A quantum Hall bilayer at total filling 1 of the n = 2 Landau level, with bare Coulomb repulsion

Spin-polarized electrons, half in each of two infinite planes, are confined to the n = 2 Landau level, at total filling ν = 1, with no tunnelling. Lengths are in magnetic lengths ℓ, and energies in e²/ℓ. The pair potential is v(r) = 1/r, with transform v̂(k) = 2π/k. The level's form factor is F = 1 − x + (1/8)x², with x = k². Between the layers it is v_o = v(√(r² + d²)), for separations d = 0.3, 0.6 and 3. We bound ε, the least interaction energy per particle less the uniform mean field, in this projected model.

Bounds are rounded outwards: lower ones and their terms down, and upper ones (the trial states' energies) up. Gaps and percentages come from the printed numbers.

A particle has on average aₘ ≥ 0 partners of relative angular momentum m in its own layer, and bₘ ≥ 0 in the other. The guiding centres Rⱼ have three nonnegative structure factors s = ⟨|Σⱼσⱼ exp(ik·Rⱼ)|²⟩/N, averaged over angles. In s₊, σ = 1 and the mean density's peak is removed; in s₋, σ = ±1 by layer; and in sₓ, σ flips the layer. With [f] = ∫s f exp(−x/2) dx, x = k² and Laguerre's Lₘ(x),

aₘ = 1 − 2(−1)ᵐ + ([Lₘ]₊ + [Lₘ]₋)/2, bₘ = 1 + ([Lₘ]₊ − [Lₘ]₋)/2, [Lₘ]ₓ = (−1)ᵐ(2 − bₘ).

The last relation holds because swapping a pair's labels is, by the statistics, swapping its positions. Likewise aₘ = 0 for even m. With U_± = F²(v̂ ± v̂_o)/(8π), ε = ε₀ + ([U₊]₊ + [U₋]₋)/2, where ε₀ = −½∫(U₊ + U₋) exp(−x/2) dx = −0.40146, rounded down. Since s ≥ 0, any W ≤ U has [W] ≤ [U], and any Y ≥ 0 has [Y] ≥ 0. A certificate is a W whose moment the constraints bound from below. Interval arithmetic proves each inequality for all x > 0.

d = 0.3.
W₊ = 0.0175L₀ + 0.0114L₂ + 0.01735L₄ + 0.00095L₅ = 0.0472 − 0.09695x + 0.125x²/2 − 0.0789x³/6 + 0.0221x⁴/24 − 0.00095x⁵/120 ≤ U₊
W₋ = 0.0173L₀ + 0.0113L₂ + 0.01725L₄ + 0.00095L₅ = 0.0468 − 0.09635x + 0.1243x²/2 − 0.0785x³/6 + 0.022x⁴/24 − 0.00095x⁵/120 ≤ U₋

x | 0.5 | 1.2 | 2 | 3.4 | 8.4 | 8.6 | 19.3
U₊ | 0.1805 | 0.0002 | 0.0731 | 0.1948 | 0.2468 | 0.3264 | 57.62
W₊ | 0.0128 | 0.00003 | 0.0126 | 0.0427 | 0.1022 | 0.1364 | 33.49
U₋ | 0.0191 | 0.00003 | 0.0153 | 0.0525 | 0.1010 | 0.1350 | 33.28
W₋ | 0.0126 | −0.0001 | 0.0124 | 0.0423 | 0.1010 | 0.1349 | 33.27

So [W₊]₊ + [W₋]₋ = 0.1804 − 0.0944ν + 0.0002b₀ + 0.0001b₂ + 0.0001b₄ + 0.0019a₅, and ε ≥ −0.40146 + 0.04300 = −0.35846.

d = 0.6.
W₊ = 0.023L₀ + 0.015L₂ + 0.023L₄ + 0.002L₅ = 0.063 − 0.132x + 0.173x²/2 − 0.112x³/6 + 0.033x⁴/24 − 0.002x⁵/120 ≤ U₊
W₋ = W₊ ≤ U₋

x | 0.5 | 1.2 | 2 | 3.4 | 8.1 | 8.7 | 18.4
U₊ | 0.1651 | 0.0001 | 0.0631 | 0.1646 | 0.1258 | 0.3077 | 38.95
W₊ | 0.0164 | −0.0003 | 0.0171 | 0.0566 | 0.0866 | 0.2164 | 33.09
U₋ | 0.0345 | 0.00004 | 0.0253 | 0.0828 | 0.0872 | 0.2181 | 33.43

So [W₊]₊ + [W₋]₋ = 0.236 − 0.126ν + 0.004a₅, and ε ≥ −0.40146 + 0.05500 = −0.34646.

d = 3.
W₊ = 0.0265L₀ + 0.017L₂ + 0.026L₄ + 0.003L₅ = 0.0725 − 0.153x + 0.203x²/2 − 0.134x³/6 + 0.041x⁴/24 − 0.003x⁵/120 ≤ U₊
W₋ = W₊ ≤ U₋

x | 0.5 | 1.2 | 2.5 | 4 | 7.8 | 8.3 | 17.4 | 17.6
U₊ | 0.1117 | 0.0001 | 0.0824 | 0.1253 | 0.0580 | 0.1492 | 27.56 | 29.16
W₊ | 0.0187 | −0.0001 | 0.0397 | 0.0669 | 0.0576 | 0.1477 | 27.21 | 28.76
U₋ | 0.0878 | 0.0001 | 0.0810 | 0.1247 | 0.0580 | 0.1492 | 27.56 | 29.16

So [W₊]₊ + [W₋]₋ = 0.266 − 0.145ν + 0.006a₅, and ε ≥ −0.40146 + 0.06050 = −0.34096.

Upper bounds come from Hartree–Fock states. In a coherent one every electron is in the layers' even superposition, and in a staggered one each layer has its own shifted copy of the pattern.

State | d = 0.3 | d = 0.6 | d = 3
coherent uniform occupation | −0.3497 | −0.3234 | −0.2616
staggered stripes | −0.3226 (period 15.1) | −0.3099 (period 7.3) | −0.3074 (period 6.2)
staggered triangular Wigner crystal | −0.2950 | −0.2927 | −0.2896
staggered square Wigner crystal | −0.3009 | −0.2962 | −0.2901
staggered square crystal of 2-particle bubbles | −0.3046 | −0.3038 | −0.3020

Optimized lower bounds follow, first from the pair constraints up to a given m, and last with one group of them left out.

Constraints | d = 0.3 | d = 0.6 | d = 3 | Time
s ≥ 0 alone | −0.4015 | −0.4015 | −0.4015 | –
m ≤ 1 | −0.4015 | −0.4015 | −0.4015 | 0.2 s
m ≤ 3 | −0.4015 | −0.4015 | −0.4015 | 0.2 s
m ≤ 5 | −0.3584 | −0.3457 | −0.3401 | 0.2 s
m ≤ 7 | −0.3580 | −0.3450 | −0.3395 | 0.2 s
m ≤ 11 | −0.3574 | −0.3438 | −0.3393 | 0.5 s
m ≤ 15 | −0.3573 | −0.3436 | −0.3392 | 0.5 s
m ≤ 19 | −0.3572 | −0.3435 | −0.3392 | 0.6 s
m ≤ 19 without the statistics' zeros | −0.3573 | −0.3447 | −0.3398 | –
m ≤ 18 without aₘ ≥ 0 | −0.3572 | −0.3436 | −0.3395 | –
m ≤ 19 without bₘ ≥ 0 | −0.3573 | −0.3439 | −0.3392 | –
m ≤ 19 without sₓ ≥ 0 | −0.3575 | −0.3438 | −0.3392 | –

With gaps relative to the best trial energy:
At d = 0.3, −0.3572 ≤ ε ≤ −0.3497 (2.1%).
At d = 0.6, −0.3435 ≤ ε ≤ −0.3234 (6.2%).
At d = 3, −0.3392 ≤ ε ≤ −0.3074 (10%), so the coherent uniform state (Halperin's 111) isn't the ground state.

The first amplitudes at the relaxations' optima are uncertified, and 0 means under 0.0005.

m | 0 | 1 | 2 | 3 | 4 | 5 | 6 | 7
pseudopotential Vₘ in a layer | 0.506 | 0.360 | 0.373 | 0.315 | 0.337 | 0.259 | 0.226 | 0.205
d = 0.3, Vₘ across | 0.456 | 0.354 | 0.343 | 0.307 | 0.297 | 0.254 | 0.224 | 0.204
d = 0.3, aₘ | 0 | 1.98 | 0 | 1.25 | 0 | 0 | 0 | 3.83
d = 0.3, bₘ | 0 | 2.02 | 0 | 2.75 | 0 | 4.00 | 0.003 | 0.16
d = 0.6, Vₘ across | 0.415 | 0.341 | 0.320 | 0.293 | 0.273 | 0.244 | 0.220 | 0.201
d = 0.6, aₘ | 0 | 2.12 | 0 | 1.03 | 0 | 0.02 | 0 | 4.24
d = 0.6, bₘ | 0.07 | 1.72 | 0.26 | 2.79 | 0 | 3.57 | 0.37 | 0
d = 3, Vₘ across | 0.236 | 0.221 | 0.208 | 0.196 | 0.186 | 0.177 | 0.169 | 0.161
d = 3, aₘ | 0 | 2.11 | 0 | 0.88 | 0 | 0 | 0 | 5.42
d = 3, bₘ | 0.71 | 1.04 | 1.08 | 1.82 | 0 | 1.87 | 1.60 | 0